A self-gravitating Bose mixture of 3 + 5 particles with masses 1 and 3

In the 3D continuum (ħ = 1), 3 bosons A of mass 1 and 5 bosons B of mass 3 attract through −g/r, with g = 1 for AA, 9 for BB and 3 for AB. Bound the lowest energy E at zero total momentum.

Final and intermediate bounds are rounded outwards (lower ones down, upper ones up). Gaps come from the printed bounds.

1. Sharing the kinetic energy. Give like pairs k = (pᵢ − pⱼ)/2, and unlike ones, with i in A, k = xpᵢ − ypⱼ, where x + y = 1. Each k is conjugate to its pair's separation, so if the kinetic energy is Σ ak², H is a sum of hydrogen atoms, each at least −g²/(4a). Let S and S′ be each species' sum of p², and ±Q its total momentum. Then Σ k² is (3S − Q²)/4 over AA, (5S′ − Q²)/4 over BB, and 5x²S + 3y²S′ + 2xyQ² over AB. Matching the kinetic energy fixes the three a. The best x below comes from a scan.
x = 1/2: (17/48)(3S − Q²)/4 + (1/48)(5S′ − Q²)/4 + (3/16)(5S/4 + 3S′/4 + Q²/2) = S/2 + S′/6,
so E ≥ −(3·1²/(17/48) + 10·9²/(1/48) + 15·3²/(3/16))/4 = −168336/17 ≥ −9903.
x = 3/4: (1/9)(3S − Q²)/4 + (1/9)(5S′ − Q²)/4 + (4/27)(45S/16 + 3S′/16 + 3Q²/8) = S/2 + S′/6,
so E ≥ −(3·1²/(1/9) + 10·9²/(1/9) + 15·3²/(4/27))/4 = −32913/16 ≥ −2058.
x = 5/6: (17/588)(3S − Q²)/4 + (73/588)(5S′ − Q²)/4 + (27/196)(125S/36 + S′/12 + 5Q²/18) = S/2 + S′/6,
so E ≥ −(3·1²/(17/588) + 10·9²/(73/588) + 15·3²/(27/196))/4 ≥ −1903.

2. Local energy. For ψ > 0, E is at least the least Hψ/ψ (Barta). Take a product of e^(−cr) over pairs, with c = μg and μ the reduced mass. Every 1/r cancels, each pair leaves −c²/(2μ), and each angle leaves −w cos θ, with w the product of the corner's two c over its mass. Maximize each triangle's three angles together. With unit vectors eᵢ along the opposite sides, taken round the triangle, Σ wᵢ cos θᵢ = w₁w₂w₃(Σ 1/wᵢ² − |Σ eᵢ/wᵢ|²)/2. Drop the square, unless one 1/w outweighs the other two: then the maximum is on a line, the two larger w less the smallest. Here c = 1/2 for AA, 27/2 for BB and 9/4 for AB, and the pairs leave −3·(1/4) − 10·(243/4) − 15·(27/8) = −5271/8.
One triangle AAA: w = 1/4, 1/4, 1/4 give at most 3·(1/4)/2 = 0.375
15 triangles AAB: w = 9/8, 9/8, 27/16 give at most ((27/16)·(9/8)/(9/8) + (27/16)·(9/8)/(9/8) + (9/8)·(9/8)/(27/16))/2 ≤ 2.063
30 triangles ABB: w = 81/16, 81/8, 81/8 give at most 81/8 + 81/8 − 81/16 ≤ 15.19
Ten triangles BBB: w = 243/4, 243/4, 243/4 give at most 3·(243/4)/2 ≤ 91.13
So E ≥ −5271/8 − 0.375 − 15·2.063 − 30·15.19 − 10·91.13 ≥ −2058.

3. Product states. Any state bounds E from above, by −V²/(4T) after the best dilation, where V is its attraction and T its kinetic energy less the centre of mass's. N particles of mass m add N(1/m − 1/18)⟨p²⟩/2 to T. Clouds from e^(−ar) and e^(−br) have ⟨1/r₁₂⟩ = ab(a² + 3ab + b²)/(a + b)³, which is 5a/8 at a = b. For e^(−ar²/2) and e^(−br²/2) it's 2√(ab/(π(a + b))). T is 17/12 of an A's ⟨p²⟩ plus 25/36 of a B's.
With A in e^(−3r) and B in e^(−10r), T = (17/12)·9 + (25/36)·100 = 2959/36 and V = 3·5·3/8 + 90·5·10/8 + 45·3·10·(3² + 3·3·10 + 10²)/13³ ≥ 690.40. So E ≤ −690.40²/(4·(2959/36)) ≤ −1449.
With A in e^(−r²/2) and B in e^(−5r²), T = 1.5·(17/12 + (25/36)·10) = 301/24 and V = (2/√π)(3·√(1/2) + 90·√5 + 45·√(10/11)) ≥ 277.88. So E ≤ −277.88²/(4·(301/24)) ≤ −1539.

Result: −1903 ≤ E ≤ −1539. Relative to the trial state's total binding, 1539, the gaps are 543% (shared kinetic energy at x = 1/2), 33.7% (shared kinetic energy at x = 3/4), 23.7% (shared kinetic energy at x = 5/6) and 33.7% (local energy). Alone, each species' energy is at least −N²(N − 1)mg²/16 (Hall–Post), or −9/8 − 6075/4 in all, so mixing gains at least 19.

Second case. 3 bosons A of mass 1 and 5 bosons B of mass 3 attract through −g/r, with g = 1 for AA, 1 for BB and 1 for AB.

1. Sharing the kinetic energy.
x = 1/2: (17/48)(3S − Q²)/4 + (1/48)(5S′ − Q²)/4 + (3/16)(5S/4 + 3S′/4 + Q²/2) = S/2 + S′/6,
so E ≥ −(3·1²/(17/48) + 10·1²/(1/48) + 15·1²/(3/16))/4 = −2416/17 ≥ −142.12.
x = 3/4: (1/9)(3S − Q²)/4 + (1/9)(5S′ − Q²)/4 + (4/27)(45S/16 + 3S′/16 + 3Q²/8) = S/2 + S′/6,
so E ≥ −(3·1²/(1/9) + 10·1²/(1/9) + 15·1²/(4/27))/4 = −873/16 ≥ −54.57.
x = 0.7: (233/1452)(3S − Q²)/4 + (145/1452)(5S′ − Q²)/4 + (75/484)(2.45S + 0.27S′ + 0.42Q²) = S/2 + S′/6,
so E ≥ −(3·1²/(233/1452) + 10·1²/(145/1452) + 15·1²/(75/484))/4 ≥ −53.91.

2. Local energy. Here c = 1/2 for AA, 3/2 for BB and 3/4 for AB, and the pairs leave −3·(1/4) − 10·(3/4) − 15·(3/8) = −111/8.
One triangle AAA: w = 1/4, 1/4, 1/4 give at most 3·(1/4)/2 = 0.375
15 triangles AAB: w = 3/8, 3/8, 3/16 give at most 3/8 + 3/8 − 3/16 = 0.5625
30 triangles ABB: w = 9/16, 3/8, 3/8 give at most ((9/16)·(3/8)/(3/8) + (9/16)·(3/8)/(3/8) + (3/8)·(3/8)/(9/16))/2 = 0.6875
Ten triangles BBB: w = 3/4, 3/4, 3/4 give at most 3·(3/4)/2 = 1.125
So E ≥ −111/8 − 0.375 − 15·0.5625 − 30·0.6875 − 10·1.125 = −873/16 ≥ −54.57.

3. Product states. T is 17/12 of an A's ⟨p²⟩ plus 25/36 of a B's.
With A in e^(−4r) and B in e^(−7r), T = (17/12)·16 + (25/36)·49 = 2041/36 and V = 3·5·4/8 + 10·5·7/8 + 15·4·7·(4² + 3·4·7 + 7²)/11³ ≥ 98.267. So E ≤ −98.267²/(4·(2041/36)) ≤ −42.58.
With A in e^(−3r²/2) and B in e^(−4r²), T = 1.5·((17/12)·3 + (25/36)·8) = 353/24 and V = (2/√π)(3·√(3/2) + 10·√4 + 15·√(24/11)) ≥ 51.714. So E ≤ −51.714²/(4·(353/24)) ≤ −45.45.

Result: −53.91 ≤ E ≤ −45.45. Relative to the trial state's total binding, 45.45, the gaps are 213% (shared kinetic energy at x = 1/2), 20.1% (shared kinetic energy at x = 3/4), 18.6% (shared kinetic energy at x = 0.7) and 20.1% (local energy). Alone, each species' energy is at least −N²(N − 1)mg²/16 (Hall–Post), or −9/8 − 75/4 in all, so mixing gains at least 25.57.

Third case. 3 bosons A of mass 1 and 5 bosons B of mass 3 attract through −g/r, with g = 3 for AA, 2 for BB and 1 for AB.

1. Sharing the kinetic energy.
x = 1/2: (17/48)(3S − Q²)/4 + (1/48)(5S′ − Q²)/4 + (3/16)(5S/4 + 3S′/4 + Q²/2) = S/2 + S′/6,
so E ≥ −(3·3²/(17/48) + 10·2²/(1/48) + 15·1²/(3/16))/4 = −8824/17 ≥ −519.1.
x = 3/4: (1/9)(3S − Q²)/4 + (1/9)(5S′ − Q²)/4 + (4/27)(45S/16 + 3S′/16 + 3Q²/8) = S/2 + S′/6,
so E ≥ −(3·3²/(1/9) + 10·2²/(1/9) + 15·1²/(4/27))/4 = −2817/16 ≥ −176.1.
x = 0.7: (233/1452)(3S − Q²)/4 + (145/1452)(5S′ − Q²)/4 + (75/484)(2.45S + 0.27S′ + 0.42Q²) = S/2 + S′/6,
so E ≥ −(3·3²/(233/1452) + 10·2²/(145/1452) + 15·1²/(75/484))/4 ≥ −166.5.

2. Local energy. Here c = 3/2 for AA, 3 for BB and 3/4 for AB, and the pairs leave −3·(9/4) − 10·3 − 15·(3/8) = −339/8.
One triangle AAA: w = 9/4, 9/4, 9/4 give at most 3·(9/4)/2 = 3.375
15 triangles AAB: w = 9/8, 9/8, 3/16 give at most 9/8 + 9/8 − 3/16 ≤ 2.063
30 triangles ABB: w = 9/16, 3/4, 3/4 give at most ((3/4)·(3/4)/(9/16) + (3/4)·(9/16)/(3/4) + (3/4)·(9/16)/(3/4))/2 ≤ 1.063
Ten triangles BBB: w = 3, 3, 3 give at most 3·3/2 = 4.5
So E ≥ −339/8 − 3.375 − 15·2.063 − 30·1.063 − 10·4.5 ≥ −153.6.

3. Product states. T is 17/12 of an A's ⟨p²⟩ plus 25/36 of a B's.
With A in e^(−r) and B in e^(−2r), T = 17/12 + (25/36)·4 = 151/36 and V = 9·5·1/8 + 20·5·2/8 + 15·2·(1² + 3·2 + 2²)/3³ ≥ 42.847. So E ≤ −42.847²/(4·(151/36)) ≤ −109.4.
With A in e^(−r²) and B in e^(−7r²/2), T = 1.5·((17/12)·2 + (25/36)·7) = 277/24 and V = (2/√π)(9·√1 + 20·√(7/2) + 15·√(14/9)) ≥ 73.485. So E ≤ −73.485²/(4·(277/24)) ≤ −116.9.

Result: −153.6 ≤ E ≤ −116.9. Relative to the trial state's total binding, 116.9, the gaps are 344% (shared kinetic energy at x = 1/2), 50.6% (shared kinetic energy at x = 3/4), 42.4% (shared kinetic energy at x = 0.7) and 31.4% (local energy). Alone, each species' energy is at least −N²(N − 1)mg²/16 (Hall–Post), or −81/8 − 75 in all, so mixing gains at least 31.7.